E⊗e Jahn–Teller model with spin–orbit splitting: third level of a sector

A doublet (σz = ±1, σ₊ = σ₋† = |↑⟩⟨↓|) couples to the two circular components a and b of an untruncated vibration. In units of a's quantum,
H = a†a + b†b + 2.5σz + 0.6(aσ₊ + a†σ₋) + 0.6(b†σ₊ + bσ₋).
Enclose the third-lowest eigenvalue E among the states that H connects to |0,0,↑⟩ (no quanta in a, none in b).

Bounds are rounded outwards (lower ones down, upper ones up). Gaps come from the printed numbers.

bσ₋ annihilates |0,0,↑⟩, and a†σ₋ and b†σ₊ alternately generate |0,0,↑⟩, |1,0,↓⟩, |1,1,↑⟩, |2,1,↓⟩, |2,2,↑⟩, …. In this chain d(n) = ⟨n|H|n⟩ and β(n) = ⟨n−1|H|n⟩², counting sites from 0.
|j,j,↑⟩: d(2j) = j + j + 2.5 = 2j + 2.5, β(2j) = 0.36j.
|j+1,j,↓⟩: d(2j+1) = (j+1) + j − 2.5 = 2j − 1.5, β(2j+1) = 0.36(j+1).
Thus d = 2.5, −1.5, 4.5, 0.5, 6.5, 2.5, 8.5, 4.5, … and β = 0, 0.36, 0.36, 0.72, 0.72, 1.08, 1.08, 1.44, ….

For any weight q > 0, a link can lower the energy by at most qψ(n)² + (β/q)ψ(n−1)², by a completed square. So H ≥ diag R, with R(n) = d(n) − q(n) − β(n+1)/q(n+1) and q(0) = 0. For the tail, q(2j) = 1.6j and q(2j+1) = 0.5(j+1) give
R(2j) = 2j + 2.5 − 1.6j − 0.72 = 0.4j + 1.78,
R(2j+1) = 2j − 1.5 − 0.5(j+1) − 0.225 = 1.5j − 2.225.
Beyond site 8, R(n) ≥ R(9) = 3.775 ≥ x = 2.086, so there the pivots of H − x, eliminated inwards by p(n) = d(n) − x − β(n+1)/p(n+1), are at least q(n). From q(9) = 2.5, rounding down:
p(8): 8.414 − 1.8/2.5 → 7.694
p(7): 2.414 − 1.44/7.694 → 2.226
p(6): 6.414 − 1.44/2.226 → 5.767
p(5): 0.414 − 1.08/5.767 → 0.226
p(4): 4.414 − 1.08/0.226 → −0.365
p(3): −1.586 + 0.72/0.365 → 0.386
p(2): 2.414 − 0.72/0.386 → 0.548
p(1): −3.586 − 0.36/0.548 → −4.243
p(0): 0.414 + 0.36/4.243 → 0.498
With two negative pivots, Sylvester's law of inertia allows at most two levels below x, so E ≥ 2.086.

Cutting the chain after site 8 can only raise each level (Ritz). At x = 2.088, rounding up:
p(8): 8.412 → 8.412
p(7): 2.412 − 1.44/8.412 → 2.241
p(6): 6.412 − 1.44/2.241 → 5.77
p(5): 0.412 − 1.08/5.77 → 0.225
p(4): 4.412 − 1.08/0.225 → −0.388
p(3): −1.588 + 0.72/0.388 → 0.268
p(2): 2.412 − 0.72/0.268 → −0.274
p(1): −3.588 + 0.36/0.274 → −2.274
p(0): 0.412 + 0.36/2.274 → 0.571
Three are negative, so E < 2.088.

Likewise, with more digits and enough sites to converge, for levels 1 to 4:
level | uncoupled | lower | upper
1 | −1.5 | −1.6489 | −1.6488
2 | 0.5 | 0.2146 | 0.2147
3 | 2.5 | 2.0875 | 2.0876
4 | 2.5 | 2.5848 | 2.5849
Levels 3 and 4 stay at least 0.497 apart.

Levels 2 to 4 have the mean spacing D ≈ 1.19. Each row is a separate certificate, whose pivots keep more digits than the worked ones.
last site kept | lower (pivots) | upper (chain cut there) | gap/D | time
2 | −0.73 (tail) | 4.57 | 4.5 | 3 ms
3 | 0.77 (tail) | 2.59 | 1.5 | 3 ms
5 | 2.05 | 2.27 | 0.18 | 3 ms
7 | 2.0871 | 2.0890 | 0.0016 | 4 ms
9 | 2.0875573 | 2.0875616 | 3.6e-6 | 4 ms
11 | 2.0875582657 | 2.0875582700 | 3.6e-9 | 4 ms
(tail): set by the least R further out.

The uncertified eigenvector's largest weights are 90.9% on |3,2,↓⟩, 4.3% on |2,2,↑⟩ and 3.0% on |3,3,↑⟩, with ⟨a†a⟩ ≈ 2.96, ⟨b†b⟩ ≈ 2.03 and ⟨σz⟩ ≈ −0.853.